Is there a gap in a qubit chain with the move 0111 ↔ 1101?

Each site of an infinite chain has the states |0⟩, |1⟩, and H = Σhᵢ, where hᵢ acts on 4 consecutive sites as P₁, the projector on
P₁: 2|0111⟩ − |1101⟩
Bound Δ, the infimum of the positive spectrum over all finite defects and domain walls between zero-energy states.

All bounds are rounded outwards (lower ones down, upper ones up). The percentage width comes from the printed bounds, as does the percentage after “at least”, which is rounded down.

The moves conserve the count N(1). Up to period 3, the repeating patterns on which no term acts are 0, 1, 01 and 001.

Upper bounds. H maps a finite defect in such patterns only to other shapes and positions of it, and any positive level among these is at least Δ (z is the Bloch phase per step, tried at ±1). A search of hundreds of defects for low levels gave these examples:
- …000 111 000… and …000 1101 000… form a closed class, which stays in place. On it 5H = [[4,−2], [−2,1]]. Here there is 1 zero mode, and the next level is 1.
- …000 10111 000…, …000 11101 000… and …000 110101 000… form a closed class, which stays in place. On it 5H = [[4,−2,0], [−2,5,−2], [0,−2,1]]. Here there is 1 zero mode, and the next level is 3/5.
- …111 0 111… only hops, in steps of 2. On it 5H = 5 − 2z − 2z⁻¹. At z = 1 this is 1/5.
- …0101 11 1010… reaches more than 1000 shapes. Keeping 3, 10, 40, 200, 1000 of them, always adding the narrowest neighbour (widths up to 4, 8, 14, 30, 65), and minimizing ⟨H²⟩/⟨H⟩, which ignores zero modes, gives Δ ≤ 0.750, 0.395, 0.214, 0.189, 0.189.

On 5 sites, h₁+h₂ splits the strings on which it acts into connected classes:
00111 01101 (and 3 more with this spectrum): [[4,−2], [−2,1]]/5, eigenvalues 0, 1

On 7 sites, h₁+h₂+h₃+h₄ has these classes:
0000111 0001101 (and 13 more with this spectrum): [[4,−2], [−2,1]]/5, eigenvalues 0, 1
0010111 0011101 0110101 (and 6 more with this spectrum): [[4,−2,0], [−2,5,−2], [0,−2,1]]/5, eigenvalues 0, 3/5, 7/5
0011111 0110111 0111101 1100111 1101101: [[4,−2,0,0,0], [−2,5,−2,0,0], [0,−2,5,0,−2], [0,0,0,4,−2], [0,0,−2,−2,2]]/5, characteristic polynomial x(625x⁴ − 2500x³ + 3525x² − 2050x + 404), eigenvalues 0, 0.416, 0.863, 1.14, 1.58

Lower bounds. Let εₘ be the least nonzero level of m consecutive terms with open ends. Terms more than 3 apart commute, so their products are ≥ 0, and ‖h‖ ≤ 1. Squaring the block and adding its translates, as Knabe did, then gives Δ ≥ (mεₘ − 3²)/(m − 3), which no length below makes positive. More flexibly, a semidefinite program makes Σᵢⱼhᵢhⱼ/(m − |i − j|) − γΣhᵢ/m + Y⊗1 − 1⊗Y ≥ 0 on the block, where Y acts on the excited states of m − 1 terms, within each class of strings that they connect. Over all translates Y cancels and only distant products are missing, so H² ≥ γH and Δ ≥ γ.
m | largest matrix | εₘ ≥ | in the class of | unknowns in Y | γ | seconds
4 | 5 | 0.4158 | 0011111 | 14 | fails (≈ −0.12) | 0.03
5 | 6 | 0.4158 | 00011111 | 45 | fails (≈ −0.12) | 0.04
6 | 9 | 0.3050 | 001011111 | 131 | 0.0205 | 0.6
7 | 14 | 0.2720 | 0001111111 | 375 | 0.0833 | 1
8 | 19 | 0.2620 | 00101011111 | 1042 | 0.0870 | 4
9 | 28 | 0.2237 | 000101111111 | 2835 | 0.108 | 13

What mattered at m = 8. Each version of that inequality is limited by a worst block state (uncertified), whose products at distance 0, 1, … add up to about the best γ, in units of its energy. With Y = 0 it has 8, 12, 5, 22, 25, 4, 12, 12% of its energy on successive terms (averaged over degenerate states), whereas Y forces equal shares.
version | products by distance | γ
Y = 0 | 1.000, ≈0, −0.346, −0.746, ≈0, 0.004, 0.013, ≈0 | none
no products beyond distance 3 | 1.000, ≈0, −0.278, −0.771 | none
full | 1.0000, ≈0, −0.3010, −0.6262, ≈0, 0.0041, 0.0098, 0.0003 | 0.0870

So 0.108 ≤ Δ ≤ 0.189, a width of 43% of the upper bound. The level ε₉ exceeds Δ by at least 18%.